Which solvable potential comes closest to the log-cosh potential?

In the continuum in three dimensions, H = −∇² + V(r) (ħ = 1, mass ½), with V(r) = 0.5 ln(cosh(r)). With n radial nodes, bound the levels (n = 0, ℓ = 1), (n = 1, ℓ = 0), (n = 0, ℓ = 2) and (n = 2, ℓ = 0) by pointwise comparison with solvable potentials. Errors, in brackets, are relative to the kinetic energy.

Bounds are rounded outwards (lower ones down, upper ones up). Errors and the gap come from the printed numbers.

Let U be V plus the centrifugal term. If U − W ≥ c everywhere, min–max puts each level above c plus W's level, and U − W ≤ c puts it below. Each c is proved in interval arithmetic, for rounded parameters. Only some of the forms tried are listed. On each side the last is the best, leaving aside any that barely improves on a simpler one. Errors are measured from the middle of the node count's interval.

For n = 0, ℓ = 1, U = 0.5 ln(cosh(r)) + 2/r², and a validated node count gives 1.7778 < E < 1.7779, with a kinetic energy near 0.699.
- The Coulomb form, W = s(s − 1)/r² − b/r, has the level −b²/(2n + 2s)². With s = 2 and b = 3.17: W = 2/r² − 3.17/r and U − W ≥ 2.1745, tightest at r ≈ 2.5. Adding −(3.17/4)² ≈ −0.6281 gives E ≥ 1.546 (33%).
- The Pöschl–Teller form, W = α²s(s − 1)/sinh²(αr) − α²b(b + 1) sech²(αr), has the level −α²(b − s − 2n)² if b > s + 2n. With α = 0.2, s = 1.92 and b = 8.43: W = 0.070656/sinh²(0.2r) − 3.179796 sech²(0.2r) and U − W ≥ 3.4624, tightest at r ≈ 1.7 and 3.5. Adding −(0.2·6.51)² ≈ −1.6952 gives E ≥ 1.767 (1.6%).
- From below, the search found no gain from moving s away from 2 in the Coulomb form.
- The oscillator form, W = s(s − 1)/r² + b²r², has the level b(4n + 2s + 1). With s = 2 and b = 0.292: W = 2/r² + 0.085264r² and U − W ≤ 0.3879, tightest at r ≈ 2.9. Adding 0.292·5 ≈ 1.4600 gives E ≤ 1.848 (10%).
- The trigonometric Rosen–Morse form, W = s(s − 1)α²/sin²(αr) − bα cot(αr), has the level −b²/(2n + 2s)² + α²(n + s)² inside a wall at π/α. With α = 0.37, s = 2.66 and b = 3.59: W = 0.60449564/sin²(0.37r) − 1.3283 cot(0.37r) and U − W ≤ 1.292, tightest at r ≈ 1.7 and 3.8. Adding 0.9842² − (3.59/5.32)² ≈ 0.5133 gives E ≤ 1.806 (4.0%).
- From above, the search found no gain from moving s away from 2 in the oscillator form.
The gap is 5.6%. This is how far the two best curves lie from U:
r | 1.1 | 1.8 | 2.8 | 3.8 | 5.1
probability inside r | 2% | 14% | 52% | 84% | 98%
Pöschl–Teller, below | 0.0407 | 0.0004 | 0.0041 | 0.0015 | 0.0645
trigonometric Rosen–Morse, above | 0.1593 | 0.0009 | 0.0114 | 0.0001 | 0.1155

For n = 1, ℓ = 0, U = 0.5 ln(cosh(r)), and a validated node count gives 2.2455 < E < 2.2456, with a kinetic energy near 0.850.
- Pöschl–Teller, with α = 0.2, s = 0.98 and b = 8.93: W = −0.000784/sinh²(0.2r) − 3.546996 sech²(0.2r) and U − W ≥ 3.6311, tightest at r ≈ 0.71 and 4.4. Adding −(0.2·5.95)² ≈ −1.4161 gives E ≥ 2.215 (3.6%).
- Oscillator, with s = 1 and b = 0.262: W = 0.068644r² and U − W ≤ 0.5643, tightest at r ≈ 3.6. Adding 0.262·7 ≈ 1.8340 gives E ≤ 2.399 (18%).
- Trigonometric Rosen–Morse, with α = 0.4, s = 1.67 and b = 2.57: W = 0.179024/sin²(0.4r) − 1.028 cot(0.4r) and U − W ≤ 1.4779, tightest at r ≈ 0.94 and 4.7. Adding 1.068² − (2.57/5.34)² ≈ 0.9090 gives E ≤ 2.387 (17%).

For n = 0, ℓ = 2, U = 0.5 ln(cosh(r)) + 6/r², and a validated node count gives 2.33166 < E < 2.33167, with a kinetic energy near 0.889.
- Coulomb, with s = 3 and b = 5.41: W = 6/r² − 5.41/r and U − W ≥ 2.9434, tightest at r ≈ 3.3. Adding −(5.41/6)² ≈ −0.8130 gives E ≥ 2.130 (23%).
- Pöschl–Teller, with α = 0.16, s = 2.88 and b = 11.9: W = 0.13860864/sinh²(0.16r) − 3.929856 sech²(0.16r) and U − W ≥ 4.40609, tightest at r ≈ 2.2. Adding −(0.16·9.02)² ≈ −2.08283 gives E ≥ 2.3232 (0.95%).
- Oscillator, with s = 3 and b = 0.261: W = 6/r² + 0.068121r² and U − W ≤ 0.5713, tightest at r ≈ 3.7. Adding 0.261·7 ≈ 1.8270 gives E ≤ 2.399 (7.6%).
- Trigonometric Rosen–Morse, with α = 0.29, s = 3.86 and b = 5.82: W = 0.92843036/sin²(0.29r) − 1.6878 cot(0.29r) and U − W ≤ 1.6621, tightest at r ≈ 2.4 and 4.5. Adding 1.1194² − (5.82/7.72)² ≈ 0.6847 gives E ≤ 2.347 (1.7%).

For n = 2, ℓ = 0, U = 0.5 ln(cosh(r)), and a validated node count gives 3.1441 < E < 3.1442, with a kinetic energy near 1.15.
- Pöschl–Teller, with α = 0.16, s = 0.97 and b = 12.9: W = −0.00074496/sinh²(0.16r) − 4.590336 sech²(0.16r) and U − W ≥ 4.7004, tightest at r ≈ 0.74 and 5.8. Adding −(0.16·7.93)² ≈ −1.6099 gives E ≥ 3.090 (4.7%).
- Oscillator, with s = 1 and b = 0.225: W = 0.050625r² and U − W ≤ 0.889, tightest at r ≈ 4.9. Adding 0.225·11 ≈ 2.475 gives E ≤ 3.37 (20%).
- Trigonometric Rosen–Morse, with α = 0.32, s = 1.92 and b = 3.75: W = 0.18087936/sin²(0.32r) − 1.2 cot(0.32r) and U − W ≤ 2.013, tightest at r ≈ 1.0 and 6.1. Adding 1.2544² − (3.75/7.84)² ≈ 1.345 gives E ≤ 3.36 (19%).

By these comparisons, the step from (n = 0, ℓ = 1) up to (n = 1, ℓ = 0) is between 0.40 and 0.62, which proves their order.